Order of two Bloch levels at X in a square lattice with plane group p4mm

A particle in the infinite continuum has H = −∇² + V, with

V = −0.6 C₁ − 0.6 C₂
C₁ = cos x + cos y
C₂ = cos 2x cos y + cos x cos 2y

Lengths are in units of a/2π and energies of (2πħ/a)²/2m, for a square of side a. Reciprocal vectors G = (h, j) have integer entries, and |G|² = h² + j².

At Bloch vector k = (1/2, 0), sector A is even under (x, y) → (−x, y) and (−x, −y). Sector B is even under (x, −y), and odd under (−x, y). Bound their lowest levels, E_A and E_B, and Δ = E_B − E_A.

Bounds are rounded outwards (lower ones down, upper ones up). Percentages and bounds on Δ come from the printed numbers.

Term by term, V ≥ v = −(0.6×2 + 0.6×2) = −2.4.

Sector A has symmetrized waves of kinetic energy 0.25, 1.25, 2.25, …, of which eleven are needed.

function | kinetic energy t | mean square
f₁ = cos(x/2) | 0.25 | 1/2
f₂ = cos(x/2) cos y | 1.25 | 1/4
f₃ = cos(3x/2) | 2.25 | 1/2
f₄ = cos(3x/2) cos y | 3.25 | 1/4
f₅ = cos(x/2) cos 2y | 4.25 | 1/4
f₆ = cos(5x/2) | 6.25 | 1/2
f₇ = cos(3x/2) cos 2y | 6.25 | 1/4
f₈ = cos(5x/2) cos y | 7.25 | 1/4
f₉ = cos(x/2) cos 3y | 9.25 | 1/4
f₁₀ = cos(5x/2) cos 2y | 10.25 | 1/4
f₁₁ = cos(3x/2) cos 3y | 11.25 | 1/4

C₁f₁ = (1/2) f₁ + f₂ + (1/2) f₃
C₂f₁ = (1/2) f₄ + (1/2) f₅ + (1/2) f₇ + (1/2) f₈
Vf₁ = −0.3 f₁ − 0.6 f₂ − 0.3 f₃ − 0.3 f₄ − 0.3 f₅ − 0.3 f₇ − 0.3 f₈
C₁f₂ = (1/2) f₁ + (1/2) f₂ + (1/2) f₄ + (1/2) f₅
C₂f₂ = (1/4) f₂ + (1/4) f₃ + (1/4) f₄ + (1/4) f₆ + (1/4) f₇ + (1/4) f₉ + (1/4) f₁₀ + (1/4) f₁₁
Vf₂ = −0.3 f₁ − 0.45 f₂ − 0.15 f₃ − 0.45 f₄ − 0.3 f₅ − 0.15 f₆ − 0.15 f₇ − 0.15 f₉ − 0.15 f₁₀ − 0.15 f₁₁

So f₁ has energy θ = 0.25 − 0.3 = −0.05, and squared couplings (after normalization) w₂ = 0.6²/2 = 0.18, w₃ = 0.3² = 0.09, w₄ = 0.3²/2 = 0.045, w₅ = 0.3²/2 = 0.045, w₇ = 0.3²/2 = 0.045 and w₈ = 0.3²/2 = 0.045. Orthogonal to f₁ and f₂, H ≥ t + v ≥ 2.25 − 2.4 = −0.15. So E = −0.66 is a lower bound if the Schur complement of H − E on f₁ and f₂ is nonnegative. Each other function lowers that by at most the product of its couplings over t + v − E, which leaves 1/2 × [[a, b], [b, c]], with
a = 0.61 − 0.09/0.51 − 0.045/1.51 − 0.045/2.51 − 0.045/4.51 − 0.045/5.51 ≥ 0.367
c = 0.73 − 0.0225/0.51 − 0.10125/1.51 − 0.045/2.51 − 0.03375/4.51 − 0.01125/7.51 − 0.01125/8.51 − 0.01125/9.51 ≥ 0.589
|b| = |−0.3 − 0.045/0.51 − 0.0675/1.51 − 0.045/2.51 − 0.0225/4.51| ≤ 0.456
As a > 0 and ac ≥ b², E_A ≥ −0.66. From above, f₁ + u f₂ has energy (−0.05 − 0.6 u + 0.4 u²)/(1 + 0.5 u²), and u = 0.59 gives E_A ≤ −0.22.

Sector B starts at t = 0.25, 1.25, 2.25, …, of which eleven are needed.

function | t | mean square
g₁ = sin(x/2) | 0.25 | 1/2
g₂ = sin(x/2) cos y | 1.25 | 1/4
g₃ = sin(3x/2) | 2.25 | 1/2
g₄ = sin(3x/2) cos y | 3.25 | 1/4
g₅ = sin(x/2) cos 2y | 4.25 | 1/4
g₆ = sin(5x/2) | 6.25 | 1/2
g₇ = sin(3x/2) cos 2y | 6.25 | 1/4
g₈ = sin(5x/2) cos y | 7.25 | 1/4
g₉ = sin(x/2) cos 3y | 9.25 | 1/4
g₁₀ = sin(5x/2) cos 2y | 10.25 | 1/4
g₁₁ = sin(3x/2) cos 3y | 11.25 | 1/4

C₁g₁ = −(1/2) g₁ + g₂ + (1/2) g₃
C₂g₁ = −(1/2) g₄ − (1/2) g₅ + (1/2) g₇ + (1/2) g₈
Vg₁ = 0.3 g₁ − 0.6 g₂ − 0.3 g₃ + 0.3 g₄ + 0.3 g₅ − 0.3 g₇ − 0.3 g₈
C₁g₂ = (1/2) g₁ − (1/2) g₂ + (1/2) g₄ + (1/2) g₅
C₂g₂ = −(1/4) g₂ − (1/4) g₃ + (1/4) g₄ + (1/4) g₆ − (1/4) g₇ − (1/4) g₉ + (1/4) g₁₀ + (1/4) g₁₁
Vg₂ = −0.3 g₁ + 0.45 g₂ + 0.15 g₃ − 0.45 g₄ − 0.3 g₅ − 0.15 g₆ + 0.15 g₇ + 0.15 g₉ − 0.15 g₁₀ − 0.15 g₁₁

Here θ = 0.25 + 0.3 = 0.55, and w₂ = 0.6²/2 = 0.18, w₃ = 0.3² = 0.09, w₄ = 0.3²/2 = 0.045, w₅ = 0.3²/2 = 0.045, w₇ = 0.3²/2 = 0.045 and w₈ = 0.3²/2 = 0.045. Keeping g₁ and g₂, with E = −0.28 below 2.25 − 2.4:
a = 0.83 − 0.09/0.13 − 0.045/1.13 − 0.045/2.13 − 0.045/4.13 − 0.045/5.13 ≥ 0.057
c = 0.99 − 0.0225/0.13 − 0.10125/1.13 − 0.045/2.13 − 0.03375/4.13 − 0.01125/7.13 − 0.01125/8.13 − 0.01125/9.13 ≥ 0.693
|b| = |−0.3 + 0.045/0.13 + 0.0675/1.13 + 0.045/2.13 + 0.0225/4.13| ≤ 0.133
As a > 0 and ac ≥ b², E_B ≥ −0.28. From above, g₁ + u g₂ has energy (0.55 − 0.6 u + 0.85 u²)/(1 + 0.5 u²), and u = 0.47 gives E_B ≤ 0.42.

So far −0.06 ≤ Δ ≤ 1.08, which leaves the order open. Now let P project on a sector's n functions of least kinetic energy, listed above or not. Ritz's upper bound ignores the rest. Schur's lower bound keeps the couplings to them, but lowers V to −2.4 among them. Aronszajn's lowers W = V + 2.4 ≥ 0 to WP(PWP)⁻¹PW, and also bounds the second level, which Temple's inequality needs.

sector | n | Ritz (upper) | Schur | Aronszajn | Temple | (upper − best lower)/splitting | time
A | 1 | −0.05 | −1.31 | −1.23 | no bound | 155% | 3 ms
A | 3 | −0.27 | −0.52 | −0.47 | −0.72 | 26% | 3 ms
A | 7 | −0.378 | −0.398 | −0.397 | −0.468 | 2.5% | 3 ms
A | 16 | −0.392807 | −0.392864 | −0.392862 | −0.393594 | 0.0072% | 4 ms
A | 37 | −0.39285797 | −0.39285799 | −0.39285799 | −0.39285808 | 2.6×10⁻⁶% | 5 ms
B | 1 | 0.55 | −1.26 | −1.19 | no bound | 229% | 3 ms
B | 3 | 0.384 | 0.354 | 0.356 | 0.095 | 3.7% | 3 ms
B | 7 | 0.377 | 0.365 | 0.365 | 0.332 | 1.6% | 3 ms
B | 16 | 0.368531 | 0.368518 | 0.368518 | 0.368347 | 0.0017% | 3 ms

Hence 0.76137597 ≤ Δ ≤ 0.76138899, and A is lower. Among all the levels at this k (uncertified), E_A is band 1 and E_B is band 2.

First-order perturbation theory gives Δ = 0.6. Second order gives −0.05 − 0.18/1 − 0.09/2 − 0.045/3 − 0.045/4 − 0.045/6 − 0.045/7 ≈ −0.315 for A, which is provably too high, by about 10% of |Δ|. For B it gives 0.55 − 0.18/1 − 0.09/2 − 0.045/3 − 0.045/4 − 0.045/6 − 0.045/7 ≈ 0.285, which is provably too low, by about 11% of |Δ|.

Against E_B ≈ 0.36852 (from a more precise calculation), at n = 7 the Ritz value, 0.37615, is 0.00763 too high and the Schur bound, 0.36500, is 0.00352 too low. The omitted part of the state has mean kinetic energy 7.7 and mean potential −0.3 (uncertified), where the bound assumes −2.4. Giving every omitted function the least of their kinetic energies, 7.25, makes the Schur bound 0.36384, which multiplies its error by 1.3.